Cutting a benzenoid C₃₄H₂₀ dication of eight rings into fragments: lower bounds in the Hubbard model

The neutral parent is C₃₄H₂₀, with the SMILES c1ccc2c(c1)ccc1c2ccc2c1ccc1c3ccc4c5ccccc5ccc4c3ccc21. Its 34 carbons, numbered in that order, have one π orbital each, and the 41 bonds are 1–2–3–4–5–6, 7–8–…–34, 1–6, 4–10, 5–7, 9–14, 13–34, 17–34, 18–31, 21–30 and 22–27. The Hamiltonian is H = −t Σ hᵢⱼ + U Σ nᵢ↑nᵢ↓, where hᵢⱼ = Σσ (c†ᵢσ cⱼσ + h.c.) hops along a bond. Here t = 1 and U = 4, so energies are in units of t.

We bound E₀, the lowest energy of this finite lattice model with 32 π electrons, using interacting pieces of at most six atoms.

Bounds are rounded outwards (lower ones down, upper ones up), unless marked “about”. Gaps and percentages come from the printed numbers.

From above, the best determinant found, which breaks spin symmetry with |n↑ − n↓| up to 0.77, gives −20.472 and a matrix-product state of bond dimension 300 gives E₀ ≤ −25.315, with a hopping energy of −39.4. For a lower bound, put xᵢ = nᵢ − 1 and qᵢ = xᵢ²/2. Since Σxᵢ = −2, the on-site terms equal 4Σqᵢ − 4, and any multiple μ(Σxᵢ + 2) can be subtracted. If H is cut into pieces, E₀ is at least the sum of their lowest eigenvalues, each taken over all electron numbers N and spins S (Anderson's bound).

Start with the bonds. Each term is shared equally among those of the 41 pieces that contain it. Here μ = −2.4, which leaves a constant of 0.8. Like pieces share a row.

piece | how many | N, S | energy ≥
−h₁₂ + 2(q₁ + q₂) + 1.2(x₁ + x₂) | 12 | 2, 0 | −1.237
−h₃₄ + 2q₃ + (4/3)q₄ + 1.2x₃ + 0.8x₄ | 16 | 2, 0 | −1.350
−h₄₅ + (4/3)(q₄ + q₅) + 0.8(x₄ + x₅) | 13 | 2, 0 | −1.442

So E₀ ≥ 0.8 − 12×1.237 − 16×1.350 − 13×1.442 = −54.390. The pieces' ground states disagree: ⟨q₃⟩ is 0.138 in {2, 3} but 0.158 in {3, 4} (the symmetry-averaged trial state has 0.118). Moving a little of a term to the piece where it contributes the higher energy raises the sum.

The next table tunes the shares, then adds a free-electron piece that spans the whole graph (its minimum is −Σ|one-electron levels|), and then lets overlapping pieces trade terms Sᵢ·Sⱼ, xᵢxⱼ and longer hops that cancel in the sum. Each entry has its own tuned μ.

pieces | how many | atoms in each | equal | tuned | free piece | trades | gap/hopping energy | seconds
bonds | 41 | 2 | −54.25 | −53.97 | −40.94 | −40.94 | 40% | 5.0
stars (an atom and its neighbours) | 34 | 3–4 | −34.13 | −31.51 | −31.51 | −31.36 | 15% | 7.6
connected triples | 62 | 3 | −38.25 | −36.26 | −34.82 | −33.99 | 22% | 13
hexagons | 8 | 6 | −32.14 | −32.00 | −31.16 | −30.88 | 14% | 17
connected sets of four | 110 | 4 | −37.82 | −30.63 | −30.63 | −29.97 | 12% | 96
bonds with all their neighbours | 41 | 4–6 | −33.70 | −29.90 | −29.90 | −28.87 | 9.0% | 100

For the bonds with all their neighbours, the three steps remove 45%, 0% and 12% of the equal shares' gap. The connected sets of four end above the hexagons, although the latter have up to six atoms. Without the free piece, the tuned bonds do worse than simply dropping U, which gives about −47.30.

Here is a whole certificate on the hexagons, with the shares from the column “free piece” rounded. Here μ = −1.3, which leaves a constant of −1.4. Copies are images under the twofold symmetry of H. A piece's slack is its mean in the symmetry-averaged trial state less its bound.

piece | copies | N, S | energy ≥ | slack
−(h₁₂ + h₁₆ + h₂₃) − 0.8h₃₄ − 0.4h₄₅ − 0.9h₅₆ + 4(q₁ + q₂ + q₃ + q₆) + 2.4q₄ + 2.1q₅ + 1.3(x₁ + x₂ + x₃ + x₆) + 0.6(x₄ + x₅) | 2 | 5, 1/2 | −3.236 | 0.369
−0.4h₄₅ − 0.5h₄,₁₀ − 0.9h₅₇ − h₇₈ − 0.8h₈₉ − 0.3h₉,₁₀ + 1.6q₄ + 1.9(q₅ + q₁₀) + 4(q₇ + q₈) + 2.3q₉ + 0.7(x₄ + x₅ + x₉ + x₁₀) + 1.3(x₇ + x₈) | 2 | 5, 1/2 | −2.580 | 0.646
−0.4h₉,₁₀ − 0.5h₉,₁₄ − 0.7h₁₀,₁₁ − 0.9h₁₁,₁₂ − 0.8h₁₂,₁₃ − 0.3h₁₃,₁₄ + 1.7q₉ + 2.1q₁₀ + 4(q₁₁ + q₁₂) + 2.3q₁₃ + 1.8q₁₄ + 0.6(x₉ + x₁₀ + x₁₄) + 1.3(x₁₁ + x₁₂) + 0.7x₁₃ | 2 | 5, 1/2 | −2.182 | 0.530
−0.4(h₁₃,₁₄ + h₁₇,₃₄) − 0.5h₁₃,₃₄ − 0.8(h₁₄,₁₅ + h₁₆,₁₇) − 0.9h₁₅,₁₆ + 1.7q₁₃ + 2.2(q₁₄ + q₁₇) + 4(q₁₅ + q₁₆) + 1.8q₃₄ + 0.6(x₁₃ + x₃₄) + 0.7(x₁₄ + x₁₇) + 1.3(x₁₅ + x₁₆) | 2 | 6, 0 | −2.353 | 0.504
−0.2(h₃₄ + h₄₅ + h₈₉ + h₁₂,₁₃ + h₁₄,₁₅ + h₁₆,₁₇ + h₁₇,₃₄ + h₁₈,₁₉ + h₂₂,₂₃ + h₂₂,₂₇ + h₂₉,₃₀ + h₃₁,₃₂ + h₃₃,₃₄) − 0.5(h₄,₁₀ + h₉,₁₄ + h₁₃,₃₄ + h₁₇,₁₈ + h₂₁,₂₂ + h₃₀,₃₁) − 0.1(h₅₆ + h₅₇ + h₁₁,₁₂ + h₁₅,₁₆ + h₁₉,₂₀ + h₂₆,₂₇ + h₂₇,₂₈ + h₃₂,₃₃) − 0.3(h₉,₁₀ + h₁₀,₁₁ + h₁₃,₁₄ + h₁₈,₃₁ + h₂₀,₂₁ + h₂₁,₃₀) | 1 | free | −9.342 | 2.030

So E₀ ≥ −1.4 − 2×3.236 − 2×2.580 − 2×2.182 − 2×2.353 − 9.342 = −31.444. The slacks of all copies add up to 6.128, which is this certificate's gap up to rounding, and 33% of that lies in the free piece. The best entry in the table of all the cuts gives −28.87 ≤ E₀ ≤ −25.315.